Three-index conditions on a few orbitals: H₂NBHCHO with its O–C–B–N dihedral at 90°, (6e, 6o)

The model geometry is planar Cs, with these bond lengths in Å: C–O 1.21; B–C 1.61; B–N 1.38; C–H1 1.12; B–H2 1.20; N–H3 1.01; N–H4 1.01. Angles: N–B–C 114°, O–C–B 120°, H2–B–C 124°, H1–C–B 121°, H3–N–B 118°, H4–N–B 126°. Dihedrals: N–B–C–O 0°, H3–N–B–C 0°. From there the two halves turn rigidly about B–C, until the dihedral O–C–B–N is 90°. H is the Coulomb Hamiltonian of 6 electrons in the 6 natural orbitals of a singlet CASSCF/6-31G solution, with 12 inner orbitals kept full. This finite model is defined by its integrals in double precision, and its lower bounds say nothing about the continuum.

Orbitals (main atomic weights):
1: σ(B–C); C 2s 31%, C 2p 26%, B 2p 24%
2: σ(C–H1); C 2p 50%, H1 1s 36%
3: π(B–N); N 2p 75%, B 2p 18%
4: π*(B–N); B 2p 50%, N 2p 15%, non-valence 20%
5: σ*(C–H1); H1 1s 46%, C 2p 21%
6: σ*(B–C); B 2p 33%, C 2p 26%, B 2s 20%

The determinant Φ with occupations |222000⟩ lies at −194.1257 hartree. E is H's lowest singlet eigenvalue, in millihartree (mEh) from there, and −E will be called the correlation energy. On which orbitals must T1 and T2′ be imposed to mend the DQG lower bound?

Energy bounds are rounded outwards (lower ones down, upper ones up). The gaps and percentages that follow come from the printed numbers.

⟨H⟩ is linear in the one- and two-electron density matrices (the moments), so its minimum under conditions that every state obeys is a lower bound, here certified in interval arithmetic. The minimizing moments are called the optimum. With annihilators a, occupations n = a†a and their total N, ⟨B†B⟩ ≥ 0 for any linear combination B of monomials aa (D), a†a† (Q) or a†a (G). For aaa (T1) or a†aa (T2), the three-electron terms cancel in ⟨B†B + BB†⟩ ≥ 0. T2′ is ⟨B†B + CC†⟩ ≥ 0, where C is of type a†aa and B adds single annihilators to it. The moments are spin-invariant, and obey the sum rules ⟨X(N − 6)⟩ = ⟨XS_z⟩ = 0 for X = 1 or a†a.

Full CI (175 singlet functions) gives a state Ψ with the leading weights |222000⟩ 0.970, |220200⟩ 0.0095, |202020⟩ 0.0051, |022002⟩ 0.0026, |112002⟩ 0.0026, |112020⟩ 0.0016 and occupations 1.985, 1.978, 1.977, 0.024, 0.021, 0.016. Ψ proves E ≤ −48.7766 and is numerically exact, so a lower bound's gap to that is its own slack. DQG gives E ≥ −50.564 in 0.3 s, a gap of 1.7874 mEh, or 3.7% of the correlation energy.

Restricted to k orbitals, T1 and T2′ are matrices with one row for each operator, or k(2k² − k + 1) spin-adapted rows. The DQG optimum, with (uncertified) occupations 1.984, 1.978, 1.976, 0.024, 0.021, 0.017, violates them by over 10⁻⁵ on 4 of the 15 pairs, 18 of the 20 triples and 15 of the 15 quadruples of orbitals. An eigenvalue is the least value of a condition's mean square over B with coefficients of norm 1. Each line below adds the conditions on one of the most violated sets to DQG, or on all sets of a size at once, as separate matrices.
orbitals | rows | lowest eigenvalue | E ≥ | DQG gap closed
{2,3} | 14 | −0.00046 | −50.561 | 0.2%
{1,2} | 14 | −0.00034 | −50.549 | 0.8%
{1,2,6} | 48 | −0.0013 | −50.450 | 6.4%
{1,2,3} | 48 | −0.0013 | −50.531 | 1.8%
{4,5,6} | 48 | −0.00087 | −50.497 | 3.7%
{1,3,4,5} | 116 | −0.0023 | −50.468 | 5.4%
{1,2,5,6} | 116 | −0.0021 | −50.091 | 26%
{3,4,5,6} | 116 | −0.0020 | −50.357 | 12%
{2,3,4,5} | 116 | −0.0019 | −50.441 | 6.9%
all pairs | 210 | – | −50.547 | 1.0%
all triples | 960 | – | −50.323 | 13%
all quadruples | 1740 | – | −49.665 | 50%

Now grow the best of those quadruples, 1 [σ(B–C)], 2 [σ(C–H1)], 5 [σ*(C–H1)] and 6 [σ*(B–C)], by adding each time the orbital that exposes the lowest eigenvalue. The DQG optimum violates T1 on the set. Take B₁ = a₅↑a₁↓a₁↑, B₂ = a₆↑a₂↑a₁↓ and B₃ = a₅↑a₂↑a₁↓ (braces are anticommutators).
rounded mean of | Ψ | DQG
{B₁†, B₁} = n₁↑n₁↓n₅↑ + (1−n₁↑)(1−n₁↓)(1−n₅↑) = 1 − n₁↑ − n₁↓ − n₅↑ + n₁↑n₁↓ + n₁↑n₅↑ + n₁↓n₅↑ | 0.01019 | 0.00887
{B₂†, B₂} = n₁↓n₂↑n₆↑ + (1−n₁↓)(1−n₂↑)(1−n₆↑) | 0.00250 | 0.00248
{B₃†, B₃} = n₁↓n₂↑n₅↑ + (1−n₁↓)(1−n₂↑)(1−n₅↑) | 0.00328 | 0.00212
{B₁†, B₂} = −[n₁↓ + (1−n₁↓)]a†₁↑a†₅↑a₆↑a₂↑ = −a†₁↑a†₅↑a₆↑a₂↑ | −0.00196 | −0.00264
{B₁†, B₃} = −[n₁↓n₅↑ − (1−n₁↓)(1−n₅↑)]a†₁↑a₂↑ = (1 − n₁↓ − n₅↑)a†₁↑a₂↑ | −0.00456 | −0.00448
{B₂†, B₃} = [n₁↓n₂↑ − (1−n₁↓)(1−n₂↑)]a†₆↑a₅↑ = −(1 − n₁↓ − n₂↑)a†₆↑a₅↑ | 0.00074 | 0.00006
For B = B₁ + B₂ + 2B₃, the last column gives ⟨B†B + BB†⟩ = 0.00887 + 0.00248 + 4×0.00212 − 2×0.00264 − 4×0.00448 + 4×0.00006 = −0.00313, against 0.00661 in Ψ.
The DQG optimum violates T2′ on the set. Take B₁ = a†₆↓a₅↑a₂↑ and B₂ = a†₂↓a₂↑a₁↑.
rounded mean of | Ψ | DQG
{B₁†, B₁} = n₂↑n₅↑(1−n₆↓) + (1−n₂↑)(1−n₅↑)n₆↓ = n₆↓ + n₂↑n₅↑ − n₂↑n₆↓ − n₅↑n₆↓ | 0.00466 | 0.00443
{B₂†, B₂} = n₁↑n₂↑(1−n₂↓) + (1−n₁↑)(1−n₂↑)n₂↓ | 0.00081 | −0.00008
{B₁†, B₂} = −[n₂↑ + (1−n₂↑)]a†₂↓a†₅↑a₆↓a₁↑ = −a†₂↓a†₅↑a₆↓a₁↑ | 0.00091 | 0.00141
The last column's −0.00008 for B₂ is already impossible, and the cross term makes it worse. For B = B₁ − 2B₂, ⟨B†B + BB†⟩ = 0.00443 − 4×0.00008 − 4×0.00141 = −0.00153, against 0.00426 in Ψ. With 116 rows on {1,2,5,6} (0.6 s), E ≥ −50.091: 26% of the DQG gap is closed.

Adding orbital 3 or 4 would expose an eigenvalue of −0.0021 or −0.0026, so 4 [π*(B–N)] is next. The previous optimum violates T1 on the enlarged set. Take B₁ = a₅↑a₄↑a₂↑, B₂ = a₆↑a₄↑a₁↑ and B₃ = a₆↑a₅↑a₂↑.
rounded mean of | Ψ | optimum
{B₁†, B₁} = n₂↑n₄↑n₅↑ + (1−n₂↑)(1−n₄↑)(1−n₅↑) = 1 − n₂↑ − n₄↑ − n₅↑ + n₂↑n₄↑ + n₂↑n₅↑ + n₄↑n₅↑ | 0.00265 | 0.00268
{B₂†, B₂} = n₁↑n₄↑n₆↑ + (1−n₁↑)(1−n₄↑)(1−n₆↑) | 0.00213 | 0.00248
{B₃†, B₃} = n₂↑n₅↑n₆↑ + (1−n₂↑)(1−n₅↑)(1−n₆↑) | 0.00104 | 0.00062
{B₁†, B₂} = [n₄↑ + (1−n₄↑)]a†₂↑a†₅↑a₆↑a₁↑ = a†₂↑a†₅↑a₆↑a₁↑ | −0.00185 | −0.00193
{B₁†, B₃} = −[n₂↑n₅↑ − (1−n₂↑)(1−n₅↑)]a†₄↑a₆↑ = (1 − n₂↑ − n₅↑)a†₄↑a₆↑ | 0.00085 | 0.00002
{B₂†, B₃} = [n₆↑ + (1−n₆↑)]a†₁↑a†₄↑a₅↑a₂↑ = a†₁↑a†₄↑a₅↑a₂↑ | −0.00117 | −0.00127
For B = B₁ + 2B₂ + 2B₃, the last column gives ⟨B†B + BB†⟩ = 0.00268 + 4×0.00248 + 4×0.00062 − 4×0.00193 + 4×0.00002 − 8×0.00127 = −0.00272, against 0.00197 in Ψ.
The previous optimum violates T2′ on the enlarged set. Take B₁ = a†₅↓a₄↑a₂↓ and B₂ = a†₄↓a₄↑a₂↓.
rounded mean of | Ψ | optimum
{B₁†, B₁} = n₂↓n₄↑(1−n₅↓) + (1−n₂↓)(1−n₄↑)n₅↓ = n₅↓ + n₂↓n₄↑ − n₂↓n₅↓ − n₄↑n₅↓ | 0.01653 | 0.01036
{B₂†, B₂} = n₂↓n₄↑(1−n₄↓) + (1−n₂↓)(1−n₄↑)n₄↓ | 0.00175 | 0.00083
{B₁†, B₂} = −[n₂↓n₄↑ − (1−n₂↓)(1−n₄↑)]a†₄↓a₅↓ = (1 − n₂↓ − n₄↑)a†₄↓a₅↓ | −0.00461 | −0.00334
In the last column the cross term's size exceeds the Cauchy–Schwarz limit √(0.01036×0.00083) = 0.00293. For B = B₁ + 3B₂, ⟨B†B + BB†⟩ = 0.01036 + 9×0.00083 − 6×0.00334 = −0.00221, against 0.00462 in Ψ. With 230 rows on {1,2,4,5,6} (0.8 s), E ≥ −49.408: 65% of the DQG gap is closed.

Orbital 3 [π(B–N)] comes last. The previous optimum violates T1 on the enlarged set. Take B₁ = a₄↑a₂↑a₁↑ and B₂ = a₄↑a₃↑a₂↑.
rounded mean of | Ψ | optimum
{B₁†, B₁} = n₁↑n₂↑n₄↑ + (1−n₁↑)(1−n₂↑)(1−n₄↑) = 1 − n₁↑ − n₂↑ − n₄↑ + n₁↑n₂↑ + n₁↑n₄↑ + n₂↑n₄↑ | 0.01065 | 0.00863
{B₂†, B₂} = n₂↑n₃↑n₄↑ + (1−n₂↑)(1−n₃↑)(1−n₄↑) | 0.00020 | 0.00012
{B₁†, B₂} = −[n₂↑n₄↑ − (1−n₂↑)(1−n₄↑)]a†₁↑a₃↑ = (1 − n₂↑ − n₄↑)a†₁↑a₃↑ | −0.00083 | −0.00132
In the last column the cross term's size exceeds the Cauchy–Schwarz limit √(0.00863×0.00012) = 0.00102. For B = B₁ + 5B₂, ⟨B†B + BB†⟩ = 0.00863 + 25×0.00012 − 10×0.00132 = −0.00157, against 0.00735 in Ψ.
The previous optimum violates T2′ on the enlarged set. Take B₁ = a†₃↓a₆↑a₂↑, B₂ = a†₃↓a₆↑a₁↑ and B₃ = a†₃↓a₆↑a₃↑.
rounded mean of | Ψ | optimum
{B₁†, B₁} = n₂↑(1−n₃↓)n₆↑ + (1−n₂↑)n₃↓(1−n₆↑) = n₃↓ − n₂↑n₃↓ + n₂↑n₆↑ − n₃↓n₆↑ | 0.00792 | 0.00741
{B₂†, B₂} = n₁↑(1−n₃↓)n₆↑ + (1−n₁↑)n₃↓(1−n₆↑) | 0.00240 | 0.00219
{B₃†, B₃} = n₃↑(1−n₃↓)n₆↑ + (1−n₃↑)n₃↓(1−n₆↑) | 0.00042 | 0.00027
{B₁†, B₂} = [(1−n₃↓)n₆↑ − n₃↓(1−n₆↑)]a†₂↑a₁↑ = −(n₃↓ − n₆↑)a†₂↑a₁↑ | −0.00326 | −0.00321
{B₁†, B₃} = [(1−n₃↓)n₆↑ − n₃↓(1−n₆↑)]a†₂↑a₃↑ = −(n₃↓ − n₆↑)a†₂↑a₃↑ | −0.00124 | −0.00140
{B₂†, B₃} = [(1−n₃↓)n₆↑ − n₃↓(1−n₆↑)]a†₁↑a₃↑ = −(n₃↓ − n₆↑)a†₁↑a₃↑ | 0.00048 | −0.00007
For B = B₁ + B₂ + 2B₃, the last column gives ⟨B†B + BB†⟩ = 0.00741 + 0.00219 + 4×0.00027 − 2×0.00321 − 4×0.00140 − 4×0.00007 = −0.00162, against 0.00244 in Ψ. With 402 rows on {1,2,3,4,5,6} (2.6 s), E ≥ −48.7918: 99.1% of the DQG gap is closed, and 0.0152 mEh (0.031% of the correlation energy) is left.

Leaving one orbital out loses part of the full gain, from DQG to T1 and T2′ on all orbitals:
orbital | occupation in Ψ | E ≥ | share of the full gain lost
1 [σ(B–C)] | 1.985 | −49.791 | 56%
2 [σ(C–H1)] | 1.978 | −49.707 | 52%
3 [π(B–N)] | 1.977 | −49.408 | 35%
4 [π*(B–N)] | 0.024 | −49.713 | 52%
5 [σ*(C–H1)] | 0.021 | −49.829 | 59%
6 [σ*(B–C)] | 0.016 | −49.809 | 57%

So 5 of the 6 orbitals, with 57% of the rows, bring 65% of what all 6 gain.